An image state above a dielectric film in a pressing field

A film of thickness d = 50 and permittivity 2 lies on a metal, so v = (1/12)/z + (2/9)Σ (−1/3)ⁿ⁻¹/(z + 50n) over n ≥ 1. In atomic units H = −½ d²/dz² + V on the continuum z > 0, with a hard wall at 0 and V = −v + 0.0002z. Enclose E, the second level.

Bounds are rounded outwards (lower ones down, upper ones up), and coefficients so as to raise the parabola. Gaps and percentages come from the printed numbers.

Near 0, v ≈ (1/12)/z + 0.003836, and far out v ≈ 0.25/z − 6.25/z². Since V ≥ −0.25/z, the Coulomb level with one node, n = 2, gives E ≥ −0.25²/(2·2²) = −1/128. V is concave in z², so it lies below the parabola −0.00272 + 0.000004219z² that touches at z = 35. Its frequency is ω = √0.000008438, so E ≤ −0.00272 + 3.5ω ≤ 0.007447.

Some values, each from the unrounded v:
z | z·v | V | parabola
0.9 | 0.0867 | −0.0962 | −0.00272
3 | 0.0941 | −0.0308 | −0.00268
7 | 0.107 | −0.0138 | −0.00251
10 | 0.115 | −0.00949 | −0.00230
20 | 0.137 | −0.00284 | −0.00103
30 | 0.153 | 9.05e-4 | 0.00108
40 | 0.165 | 0.00387 | 0.00403
70 | 0.189 | 0.0113 | 0.0180
100 | 0.202 | 0.0180 | 0.0395

Temple's E ≥ ⟨H⟩ − variance/(ρ − ⟨H⟩) needs a floor ρ under all but two levels. Counting nodes in a staircase below V gives ρ = 0.00967.

Lehmann's and Ritz's bounds from z (1 + (α − 1/12)z)exp(−αz), with a geometric sequence of α chosen afresh in each row. The moments (uncertified) are Ritz's, and the variance is that of the mixture with the highest Temple bound. Gaps are relative to the last ⟨v⟩.
functions | first α | ratio | ⟨z⟩ | ⟨v⟩ | variance | lower | upper | gap/⟨v⟩ | seconds, given the α
2 | 0.076 | 1.3 | 35.8 | 0.00593 | 2.0e-6 | 0.00465 | 0.00510 | 0.065 | 0.03
3 | 0.12 | 1.2 | 31.2 | 0.00684 | 4.6e-7 | 0.004689 | 0.004783 | 0.014 | 0.02
4 | 0.09 | 1.2 | 30.3 | 0.00691 | 3.5e-7 | 0.004712 | 0.004740 | 0.0040 | 0.02
6 | 0.08 | 1.2 | 29.9 | 0.00694 | 2.7e-8 | 0.0047232 | 0.0047249 | 2.4e-4 | 0.03
9 | 0.09 | 1.2 | 29.9 | 0.00694 | 2.2e-9 | 0.00472434 | 0.00472447 | 1.9e-5 | 0.04
13 | 0.08 | 1.2 | 29.9 | 0.00694 | 4.8e-12 | 0.00472443736 | 0.00472443831 | 1.4e-7 | 0.06

So 0.00472443736 ≤ E ≤ 0.00472443831. Half of the variance comes from z < 55 with two functions, and from z < 77 with 13. Relative to ⟨v⟩, the earlier lower bound falls short of the best upper one by 181% (Coulomb).

Some low levels:
level | parabola | lower | upper
1 | −0.00045 | −0.0034983 | −0.0034982
2 | 0.007447 | 0.0047244 | 0.0047245
3 | 0.012555 | 0.0098377 | 0.0098383
4 | 0.01676 | 0.0139645 | 0.0139672